The critical coupling of a well with an algebraic tail in four dimensions

(a) A particle in four dimensions has H = p² − λv, with ħ = 1, v = y²(3/2 − y) and y = 1/(1 + r²). Enclose the coupling λ₁ above which it has a negative level with angular momentum ℓ = 3.
(b) As in (a), with v = y²(2 − y).

Bounds are rounded outwards (lower ones down, upper ones up). Gaps and percentages come from the rounded numbers as printed.

(a) Writing ψ = r³Yf(r), with Y a spherical harmonic, makes f a radial function in 10 dimensions, with ∇²f = f″ + 9f′/r and weight r⁹. Below, f, g, h and both sides of the rule for −∇² carry an unwritten factor y⁴, which gives the zero-energy decay. Let G invert f ↦ −∇²f; here −∇² takes yⁿ to (4n + 16)[(n + 5)yⁿ⁺² − nyⁿ⁺¹]. Then 1/λ₁ is the top eigenvalue of the positive Birman–Schwinger operator K = Gv. The trace of K is ∫rv dr/8 = 1/16, so λ₁ ≥ 16.

For f > 0 and g = Kf, −∇²g = vf, so Barta's inequality and the Rayleigh quotient of g give inf f/g ≤ λ₁ ≤ ∫vfg/∫vg². Integrals use ∫yⁿ⁺¹/∫yⁿ = (n + 3)/(n + 8) with that factor squared and the weight, in units of ∫y².

With f = 1, vf = 3y²/2 − y³ and g = (1/120)h, where h = 2 − y.
  (2 − y)(f/g − 60) = 60y ≥ 0
  ∫vfh = 3 − 7/4 + 3/11 = 67/44
  ∫vh² = 6 − 5 + 3/2 − 7/44 = 103/44
So λ₁ ≥ 60 and λ₁ ≤ 120·(67/44)/(103/44) = 8040/103 < 78.1.

With f = 2 − y, vf = 3y² − 7y³/2 + y⁴ and g = (1/6720)h, where h = 207 − 180y + 40y².
  (207 − 180y + 40y²)(f/g − 519/8) = 87/8 + 9915y/2 − 2595y² = y(9915/2 − 2595y) + 87/8 ≥ 0
  ∫vfh = 621 − 2529/4 + 261 − 560/11 + 560/143 = 115977/572
  ∫vh² = 128547/2 − 154629/2 + 443880/11 − 123480/11 + 235200/143 − 14400/143 = 2521137/143
So λ₁ ≥ 519/8 > 64.8 and λ₁ ≤ 6720·(115977/572)/(2521137/143) < 77.3.

So 64.8 ≤ λ₁ ≤ 77.3, a gap of 16% of λ₁ itself. Numerically (uncertified) λ₁ ≈ 76.73. On the same scale the lower bounds 16.0, 60.0 and 64.8 miss it by 79%, 22% and 16%, and the upper bounds 78.1 and 77.3 by 1.8% and 0.74%.

(b) The trace of K is ∫rv dr/8 = 3/32, so λ₁ ≥ 32/3 > 10.66.

With f = 1, vf = 2y² − y³ and g = (1/480)h, where h = 11 − 4y.
  (11 − 4y)(f/g − 349/8) = 1/8 + 349y/2 ≥ 0
  ∫vfh = 22 − 19/2 + 12/11 = 299/22
  ∫vh² = 242 − 297/2 + 360/11 − 28/11 = 2721/22
So λ₁ ≥ 349/8 > 43.62 and λ₁ ≤ 480·(299/22)/(2721/22) = 47840/907 < 52.75.

So 43.62 ≤ λ₁ ≤ 52.75, a gap of 17% of λ₁ itself. Numerically (uncertified) λ₁ ≈ 52.309. On the same scale the lower bounds 10.66 and 43.62 miss it by 80% and 17%, and the upper by 0.84%.